Ground-state energy of a 3:1:1 mixture of vortices with Z = 2, 3 and 12 in 2 dimensions

Classical vortices of the species P, Q and R, with charges Z = 2, 3 and 12, fill a plane in the proportions 3:1:1. The pair energy is −Z_i Z_j ln r. A rigid background of charge density −1 neutralizes them, so a formula unit takes the area 21. Bound E₀, the infimum of the energy per formula unit P₃QR over all periodic arrangements, with any cell.

Bounds are rounded outwards (lower ones down, upper ones up). Gaps and other differences come from the printed bounds.

Spread each charge over a disc of radius a. That can only lower the repulsions, and the smeared system's field energy is nonnegative. Undoing the self-energy and the change in the background's attraction leaves (Z²/2)(ln a − 1/4) − πZa²/4 per particle (Onsager, Lieb and Narnhofer). With one radius for all, the best area is ΣZ²/ΣZ = 165/21, so a = 1.581 and E₀ ≥ −24.07 (bounds use the unrounded a). It's better to let each cover just the background that it neutralizes, which gives Z²(½ ln a − 3/8):
species | a | bound per particle | number
P | 0.79788 | −1.95159 | 3
Q | 0.97721 | −3.47877 | 1
R | 1.9544 | −5.75364 | 1
The sum is E₀ ≥ −15.0872.

Neutral crystals can coexist as thick slabs, and their energies add. The table gives Ewald energies per particle. It has the pure crystals and the best compounds tried (overall or for this composition), whose free parameters are tuned within a range.
formula | structure type | if unmixed | change | value, at most
P | triangular | – | – | −1.949087
Q | triangular | – | – | −3.473150
R | triangular | – | – | −5.663815
PR | checkerboard | −3.806451 | −0.020 | −3.826040
QR | checkerboard | −4.568483 | −0.0063 | −4.574748
PR₂ | snub square | −4.425572 | −0.013 | −4.438341
PR₂ | double rows (b/a = 3.73) | −4.425572 | −0.012 | −4.437531
Q₂R | double rows (b/a = 2.6) | −4.203372 | −0.0029 | −4.206251
The lowest combination with the right composition is 2 P + Q + PR, with E ≤ −15.0234. Here PR is p4mm with a = 3.742, P at (0, 0), R at (1/2, 1/2). This state is 0.0638 above the better smearing bound. Overlaps account (from unrounded values) for 1.0% (P–P), 2.5% (P–R), 1.1% (Q–Q) and 8.1% (R–R), and field energy for the rest.

More generally, replace each pair energy by a smooth h_ij(r) that is no larger. If the matrix of Fourier transforms ĥ_ij(k) is positive semidefinite, the sum of h over all pairs and self-pairs is a sum of squares over k, so keeping k = 0 alone gives E₀ ≥ [Σ n_i n_j ∫(h_ij − v_ij)/21 − Σ n_i h_ii(0)]/2, where n = 3, 1, 1 and v_ij is the true pair energy. A semidefinite program takes h_ij as a Gaussian-smoothed pair energy plus a polynomial in r² times a Gaussian, and interval arithmetic verifies it. Its dual is the relaxed optimum, a set of neighbour shells (uncertified, and counted only above 0.02 neighbours) that no crystal need have. The uniform discs aren't among these functions, which is why a low degree can do worse. The table has the nearest shell of the pairs with R. Gaps are relative to ΣZ² = 165, the coupling of a formula unit.
method | R around P | R around Q | R around R | lower bound | gap | seconds (per Gaussian width)
one radius | – | – | – | −24.07 | 5.5% | –
own radii | – | – | – | −15.0872 | 0.039% | –
degree 3 | 1.38 at 3.28 | 720 at 4.13 | – | −15.634 | 0.37% | 1.1
degree 7 | 2.16 at 2.67 | 2.71 at 2.85 | 1.38 at 3.85 | −15.0781 | 0.033% | 2.2
degree 15 | 2.04 at 2.65 | 1.68 at 2.83 | 1.81 at 3.79 | −15.0501 | 0.016% | 3.3
degree 25 | 2.02 at 2.65 | 1.9 at 2.83 | 1.68 at 3.79 | −15.0495 | 0.016% | 7.1
So −15.0495 ≤ E₀ ≤ −15.0234. For comparison, P has 6 P around P at 1.52; Q has 6 Q around Q at 1.86; PR has 4 P around P at 3.74, 4 R around P at 2.65 and 4 R around R at 3.74.

Do the species mix? For one species with Z = 1 at density 1, the same method proves an energy ε of at least −0.6605588 per particle. By scaling, a fully separated state, whatever its crystals, has E ≥ Σ n Z²(ε + ¼ ln Z) ≥ −14.9843, and the pure crystals above give E ≤ −14.9842. The combination above is lower, so mixing saves between 0.0391 and 0.0653 per formula unit.